Li²⁺ in a spherical cavity with a screening cloud: local-energy bounds

In atomic units, H = −½∇² − 3/r + 18 − 96r² acts in the 3D continuum region r < 0.25, with ψ = 0 at r = 0.25. The terms after the first two are the potential of a uniform cloud of charge −3 that fills the ball. Bound E, the second level with ℓ = 0, from both sides. Levels are counted within that sector.

Bounds, including intermediate ones, are rounded outwards (lower ones down, upper ones up). Gaps and shortfalls come from the printed numbers.

The terms 18 − 96r² are at least 12. Removing the wall at r = 0.25 lowers every level, to the Coulomb level n = 2, so E ≥ −3²/(2·2²) + 12 ≥ 10.87. A share 0.12 of the kinetic energy holds −3/r above its level n = 1, −4.5/0.12. The other 0.88 sees the empty cavity, whose second level exceeds 315.8, so E ≥ 0.88·315.8 − 4.5/0.12 + 12 ≥ 252.4. The tangent 3/r ≤ (3/32)/r² + 24 turns the empty cavity's Bessel order 1/2 into 1/4. That function's second positive zero exceeds 5.906, so E ≥ 5.906²/0.125 − 24 + 12 ≥ 267.0.

Put r = 0.25x and write the radial function as f(x). On 0 < x < 1,
  Hf = [−8x f″ − 16f′ − (12 − 18x + 6x³)f]/x.
The boundary condition is f(1) = 0. Any such f with one simple node and a bounded local energy e = Hf/f is the second eigenfunction of H − e, with eigenvalue 0, so E lies between the extremes of e. The node is put at x = 14/29. For e to stay finite, f needs f′(0) = −(3/4)f(0) (the cusp), f″(1) = −2f′(1) and f″(14/29) = −(29/7)f′(14/29).

The simplest choice is f = 1972936 − 1479702x − 15658237x² + 27635438x³ − 13939662x⁴ + 1469227x⁵ = (1 − x)(14 − 29x)(140924 + 327145x − 405557x² + 50663x³). Then e = (57490332 − 1403826x − 8753526x² − 1050936x³ + 2433342x⁴ − 303978x⁵)/(140924 + 327145x − 405557x² + 50663x³), which is least near x = 0.49 and greatest at x = 1, so 260 ≤ E ≤ 428.

Degree 6 allows:
  f = (1 − x)(14 − 29x)(588 + 1365x + 235x² − 3797x³ + 2059x⁴) = 8232 − 6174x − 38353x² − 23678x³ + 198912x⁴ − 198650x⁵ + 59711x⁶,
  f′ = −6174 − 76706x − 71034x² + 795648x³ − 993250x⁴ + 358266x⁵,
  f″ = −76706 − 142068x + 2386944x² − 3973000x³ + 1791330x⁴,
  x·Hf = 2063208x + 2622192x² − 32281530x³ + 44899896x⁴ − 13868562x⁵ − 4150164x⁶ − 118674x⁷ + 1191900x⁸ − 358266x⁹,
  e = (147372 + 639942x − 645558x² − 101244x³ + 35652x⁴ + 22782x⁵ − 12354x⁶)/(588 + 1365x + 235x² − 3797x³ + 2059x⁴).
Expand both polynomials in x^j(1 − x)^(6 − j):
j | numerator | denominator | ratio
0 | 147372 | 588 | 251
1 | 1524174 | 4893 | 312
2 | 4764732 | 15880 | 300
3 | 6663384 | 22553 | 295
4 | 4468572 | 14548 | 307
5 | 1292064 | 4020 | 321
6 | 86592 | 450 | 192
The denominators are positive, so f has no other zero and e is a weighted mean of the ratios. Rows 6 and 5, rounded outwards, prove 192 ≤ E ≤ 322.

Degree 8 does better:
  f = (1 − x)(14 − 29x)(3724 + 8645x − 1853x² − 14113x³ − 531x⁴ + 11374x⁵ − 4321x⁶) = 52136 − 39102x − 289681x² + 132802x³ + 545688x⁴ − 227208x⁵ − 564975x⁶ + 515649x⁷ − 125309x⁸,
  f′ = −39102 − 579362x + 398406x² + 2182752x³ − 1136040x⁴ − 3389850x⁵ + 3609543x⁶ − 1002472x⁷,
  f″ = −579362 + 796812x + 6548256x² − 4544160x³ − 16949250x⁴ + 21657258x⁵ − 7017304x⁶,
  x·Hf = 15312360x − 9976656x² − 94430778x³ + 50606712x⁴ + 204118566x⁵ − 229117608x⁶ + 52546518x⁷ + 12148638x⁸ + 1134288x⁹ − 3093894x¹⁰ + 751854x¹¹,
  e = (1093740 + 2646726x − 881430x² − 4574988x³ + 2353968x⁴ + 341262x⁵ − 74592x⁶ − 68244x⁷ + 25926x⁸)/(3724 + 8645x − 1853x² − 14113x³ − 531x⁴ + 11374x⁵ − 4321x⁶).
Expand both polynomials in x^j(1 − x)^(8 − j):
j | numerator | denominator | ratio
0 | 1093740 | 3724 | 293.70
1 | 11396646 | 38437 | 296.50
2 | 48270372 | 162934 | 296.26
3 | 106967118 | 364858 | 293.17
4 | 135454788 | 464364 | 291.70
5 | 100263504 | 342179 | 293.01
6 | 42307638 | 143507 | 294.81
7 | 9335712 | 31980 | 291.92
8 | 862368 | 2925 | 294.83
Rows 4 and 1, rounded outwards, prove 291.69 ≤ E ≤ 296.51. Subdivision sharpens that to 293.12 ≤ E ≤ 295.37, with e least near x = 0.58.

The next level in the sector is Δ ≈ 390 higher. Polynomials that share a numerical solution's node, near x = 0.4834, are fitted to flatten e about its energy. Checked exactly, they give:
degree | lower | upper | gap/Δ | seconds
7 | 288.7 | 298.1 | 0.024 | 0.01
9 | 293.81 | 294.18 | 9.5e-4 | 0.02
11 | 294.0113 | 294.0176 | 1.6e-5 | 0.02
13 | 294.014601 | 294.014679 | 2.0e-7 | 0.03

At E ≈ 294.0 the eigenfunction's series begins 1 − 0.75x − 5.56x² + 2.85x³ + 9.34x⁴ − 3.73x⁵, and f/52136 begins 1 − 0.75x − 5.56x² + 2.55x³ + 10.5x⁴ − 4.36x⁵. The printed f of degree 8 has ⟨r⟩ ≈ 0.1255, against 0.1254 for the eigenfunction (both uncertified). Its bounds are 0.0058 Δ apart, while its mean energy is only 1.5e-6 Δ below E (from unrounded values). With the node held at 14/29, the fit of degree 13 gives only 293.0 ≤ E ≤ 295.1, a gap of 0.0054 Δ. The comparison bounds fall short of the best upper bound by 0.73 Δ (free atom), 0.11 Δ (shared kinetic energy) and 0.069 Δ (inverse-square tangent).

Local-energy bounds on the lowest level at four values of ℓ:
ℓ | lower | upper
0 | 65.05 | 65.06
1 | 154.92 | 154.93
2 | 261.45 | 261.46
3 | 387.51 | 387.52
So E lies above the lowest levels of ℓ = 0, 1 and 2, and below every level of ℓ = 3.